The minimal polynomial of six Pauli strings on two qubits

Each site has a spin ½ with Pauli matrices X, Y, Z, and a string is a product of these. Without writing a matrix, find the lowest eigenvalue E₀ of
  (a) H = −Y₁ + X₁X₂ + Z₁X₂ − Z₁Z₂ + X₁Y₂ − Z₁Y₂
  (b) H = −2Y₁ − 2X₁X₂ + Z₁X₂ − Z₁Z₂ − X₁Y₂ + 2Z₁Y₂
  (c) H = −3Y₁ + 4X₁X₂ + 4Z₁X₂ + 4Z₁Z₂ − 4X₁Y₂ − Z₁Y₂

Bounds are rounded outwards (lower ones down, upper ones up). Percentages come from the rounded numbers as printed, and are rounded up.

(a) In H², only commuting pairs leave cross terms:
  2(X₁X₂)(−Z₁Z₂) = 2Y₁Y₂
  2(X₁X₂)(−Z₁Y₂) = −2Y₁Z₂
  2(Z₁X₂)(X₁Y₂) = −2Y₁Z₂
  2(−Z₁Z₂)(X₁Y₂) = −2Y₁X₂
Multiplying on,
  H² = 6 + 2Y₁Y₂ − 4Y₁Z₂ − 2Y₁X₂
  H³ = −6Y₁ + 12X₁X₂ + 10Z₁X₂ − 10Z₁Z₂ + 12X₁Y₂ − 10Z₁Y₂ − 2Y₂ + 4Z₂ + 2X₂
  H⁴ = 60 + 24Y₁Y₂ − 48Y₁Z₂ − 24Y₁X₂

Try H⁴ = a + bH + cH² + dH³. Four of the coefficients require
  Y₁Y₂: 2c = 24
  Y₂: −2d = 0
  constant: a + 6c = 60
  Y₁: −b − 6d = 0
The only solution is a = −12, b = 0, c = 12, d = 0, and it fits every string. No lower degree works, so the eigenvalues are exactly the roots of x⁴ − 12x² + 12. The largest x² is 6 + 2√6 ≈ 10.8990, so E₀ = −√(6 + 2√6).

For comparison, take the state (unnormalized, with Z = 1 on ↑):
  (3 − 3i)|↑↑⟩ + 3i|↑↓⟩ + (−1 − i)|↓↑⟩ − 5|↓↓⟩ on sites 1 and 2, with ⟨Y₁⟩ = 1/3, ⟨X₁X₂⟩ = ⟨X₁Y₂⟩ = −2/3, ⟨Z₁X₂⟩ = −14/27, ⟨Z₁Y₂⟩ = 14/27, ⟨Z₁Z₂⟩ = 16/27
This gives ⟨H⟩ = −1/3 − 2/3 − 14/27 − 16/27 − 2/3 − 14/27 = −89/27 ≤ −3.2962. So −3.3014 ≤ E₀ ≤ −3.3013, and that state misses at most 0.16% of E₀.

(b) The cross terms are
  2(−2X₁X₂)(−Z₁Z₂) = −4Y₁Y₂
  2(−2X₁X₂)(2Z₁Y₂) = −8Y₁Z₂
  2(Z₁X₂)(−X₁Y₂) = 2Y₁Z₂
  2(−Z₁Z₂)(−X₁Y₂) = 2Y₁X₂
Multiplying on,
  H² = 15 − 4Y₁Y₂ − 6Y₁Z₂ + 2Y₁X₂
  H³ = −30Y₁ − 46X₁X₂ + 9Z₁X₂ − 25Z₁Z₂ − 11X₁Y₂ + 42Z₁Y₂ + 8Y₂ − 8X₁Z₂ + 12Z₂ − 4X₂
  H⁴ = 281 − 120Y₁Y₂ − 180Y₁Z₂ + 60Y₁X₂

Try H⁴ = a + bH + cH² + dH³. Four of the coefficients require
  Y₁Y₂: −4c = −120
  Y₂: 8d = 0
  constant: a + 15c = 281
  Y₁: −2b − 30d = 0
The only solution is a = −169, b = 0, c = 30, d = 0, which fits every string and gives x⁴ − 30x² + 169 = (x² − 2x − 13)(x² + 2x − 13). The factor x² + 2x − 13 first vanishes at −1 − √14 ≈ −4.74 and x² − 2x − 13 first vanishes at 1 − √14 ≈ −2.74. The lowest root is −1 − √14 ≈ −4.7417.

Dividing out that root leaves q(x) = x³ + (−1 − √14)x² + (−15 + 2√14)x − 13 + 13√14, with q(E₀) = −112 − 8√14, and the projector on the lowest level is
  q(H)/q(E₀) = (1/4)[1 + (−2/13 + 2√14/13)Y₁ + (6/13 + 10√14/91)X₁X₂ + (4/13 − 17√14/182)Z₁X₂ + (4/13 + 9√14/182)Z₁Z₂ + (−3/13 + 8√14/91)X₁Y₂ + (−4/13 − 11√14/91)Z₁Y₂ − (√14/7)Y₁Y₂ − (3√14/14)Y₁Z₂ + (√14/14)Y₁X₂ + (−4/13 + 2√14/91)Y₂ + (4/13 − 2√14/91)X₁Z₂ + (−6/13 + 3√14/91)Z₂ + (2/13 − √14/91)X₂].
Its trace is 4·(1/4) = 1, the number of ground states, and each coefficient in the bracket is that string's mean over them. As a check, ⟨H⟩ = −2·(−2/13 + 2√14/13) − 2·(6/13 + 10√14/91) + 4/13 − 17√14/182 − 4/13 − 9√14/182 + 3/13 − 8√14/91 + 2·(−4/13 − 11√14/91) = −1 − √14.

(c) The cross terms are
  2(4X₁X₂)(4Z₁Z₂) = −32Y₁Y₂
  2(4X₁X₂)(−Z₁Y₂) = −8Y₁Z₂
  2(4Z₁X₂)(−4X₁Y₂) = 32Y₁Z₂
  2(4Z₁Z₂)(−4X₁Y₂) = −32Y₁X₂
Multiplying on,
  H² = 74 − 32Y₁Y₂ + 24Y₁Z₂ − 32Y₁X₂
  H³ = −222Y₁ + 400X₁X₂ + 392Z₁X₂ + 552Z₁Z₂ − 520X₁Y₂ + 22Z₁Y₂ + 96Y₂ − 160X₁Z₂ − 72Z₂ + 96X₂
  H⁴ = 8100 − 4736Y₁Y₂ + 3552Y₁Z₂ − 4736Y₁X₂

Try H⁴ = a + bH + cH² + dH³. Four of the coefficients require
  Y₁Y₂: −32c = −4736
  Y₂: 96d = 0
  constant: a + 74c = 8100
  Y₁: −3b − 222d = 0
The only solution is a = −2852, b = 0, c = 148, d = 0, which fits every string and gives x⁴ − 148x² + 2852. The largest x² is 74 + 8√41 ≈ 125.2250, so E₀ = −√(74 + 8√41).

For comparison, take the state:
  (1 − 2i)|↑↑⟩ + (−3 + 4i)|↑↓⟩ + 5|↓↑⟩ + |↓↓⟩ on sites 1 and 2, with ⟨Y₁⟩ = 3/14, ⟨X₁X₂⟩ = −1/2, ⟨X₁Y₂⟩ = 11/14, ⟨Z₁X₂⟩ = −4/7, ⟨Z₁Y₂⟩ = −1/14, ⟨Z₁Z₂⟩ = −11/14
This gives ⟨H⟩ = −3·(3/14) + 4·(−1/2) + 4·(−4/7) + 4·(−11/14) − 4·(11/14) + 1/14 = −78/7 ≤ −11.1428. So −11.1904 ≤ E₀ ≤ −11.1903, and that state misses at most 0.43% of E₀.